Certified correlations of the spin-1 XXZ chain

Each site n ∈ ℤ has a spin Sₙ of length 1 (ħ = 1), and

H = Σₙ [SˣₙSˣₙ₊₁ + SʸₙSʸₙ₊₁ + 0.5 SᶻₙSᶻₙ₊₁].

Bound the mean of O = SᶻₙSᶻₙ₊₁, averaged over n, in every ground state, and then other correlations.

Bounds, including those on probabilities, are rounded outwards (lower ones down, upper ones up). Widths and probabilities come from the printed bounds.

The spectrum of O runs from −1 to 1. A matrix-product state of bond dimension χ = 48 has energy at most U = −1.2248 per site. A ground state of H is a trial state for H + tΣₙO, so if that operator's energy is at least L(t), then t⟨O⟩ ≥ L(t) − U.

For t = 0.5, that operator is the sum of the translates of

K = 0.5 (Sˣ₁Sˣ₂ + Sʸ₁Sʸ₂) + 0.5 (Sˣ₂Sˣ₃ + Sʸ₂Sʸ₃) + 0.5 Sᶻ₁Sᶻ₂ + 0.5 Sᶻ₂Sᶻ₃.

The sectors of K begin at −1.5 for total Sᶻ = 0, −1.5 for ±1, −0.5 for ±2 and 1 for ±3. So ⟨O⟩ ≥ (−1.5 + 1.2248)/0.5 ≥ −0.551.

For t = −1, take

K = 0.5 (Sˣ₁Sˣ₂ + Sʸ₁Sʸ₂) + 0.5 (Sˣ₂Sˣ₃ + Sʸ₂Sʸ₃) − 0.25 Sᶻ₁Sᶻ₂ − 0.25 Sᶻ₂Sᶻ₃.

The sectors of K begin at (1 − √97)/8 ≈ −1.1061 for total Sᶻ = 0, −1.043 for ±1, −0.843 for ±2 and −0.5 for ±3. So ⟨O⟩ ≤ (−1.107 + 1.2248)/(−1) ≤ −0.117.

Averaged over translations, any state's density matrix on S₁…S₅ has equal marginals on its first and last four spins. Minimizing the energy over all such matrices, at round values of t picked with hindsight from the optimization below, gives:

t | L(t) | ⟨O⟩
−2 | −1.501 | ≤ 0.139
−1 | −1.065 | ≤ −0.159
−0.5 | −1.152 | ≤ −0.145
0.2 | −1.3228 | ≥ −0.490
0.5 | −1.437 | ≥ −0.425
1 | −1.757 | ≥ −0.533

With t optimized for each side, and shown rounded, the interval closes as follows. Each row rests on separate certificates, which are not printed. Widths are fractions of the operator's spectral range.

cluster | L(0) | best t (lower, upper) | ⟨O⟩ | width | time
S₁S₂ | −1.687 | 3.9, −1.5 | −0.921 to −0.149 | 39% | 0.07 s
S₁S₂S₃ | −1.334 | 0.576, −1.5 | −0.547 to −0.149 | 20% | 0.1 s
S₁…S₄ | −1.302 | 0.597, −1.33 | −0.546 to −0.150 | 20% | 0.2 s
S₁…S₅ | −1.267 | 0.409, −0.87 | −0.417 to −0.160 | 13% | 0.8 s

Without any U, S₁…S₅ allows −1 to 1; with U = −0.99999 (χ = 1), −0.757 to 0.001; with U = −1.202 (χ = 2), −0.469 to −0.137; with U = −1.2179 (χ = 4), −0.434 to −0.153.

The same method bounds other means. The last two columns, from the density matrix that gives L(0) and from the trial state, are uncertified.

operator | spectral range | proved on S₁…S₅ | width | at L(0) | trial state
SˣₙSˣₙ₊₁ + SʸₙSʸₙ₊₁ | 2.828 | −1.152 to −1.016 | 4.8% | −1.134 | −1.091
SᶻₙSᶻₙ₊₁ | 2 | −0.417 to −0.160 | 13% | −0.265 | −0.267
(Sᶻₙ)² | 1 | 0.414 to 0.639 | 23% | 0.524 | 0.538
SᶻₙSᶻₙ₊₂ | 2 | −0.084 to 0.221 | 15% | 0.003 | 0.040
SˣₙSˣₙ₊₂ + SʸₙSʸₙ₊₂ | 2.828 | 0.623 to 1.068 | 16% | 0.902 | 0.792
SᶻₙSᶻₙ₊₃ | 2 | −0.249 to 0.120 | 18% | 0.003 | −0.031
SˣₙSˣₙ₊₃ + SʸₙSʸₙ₊₃ | 2.828 | −1.068 to −0.529 | 19% | −0.902 | −0.688

These averages over n have consequences. The spins Sₙ and Sₙ₊₁ are entangled for at least some n, as −1.016 < −1, the limit for separable states. The spin Sₙ has z component 0 with mean probability 36.1 to 58.6%. The signs of ⟨SᶻₙSᶻₙ₊₂⟩ and ⟨SᶻₙSᶻₙ₊₃⟩ stay open.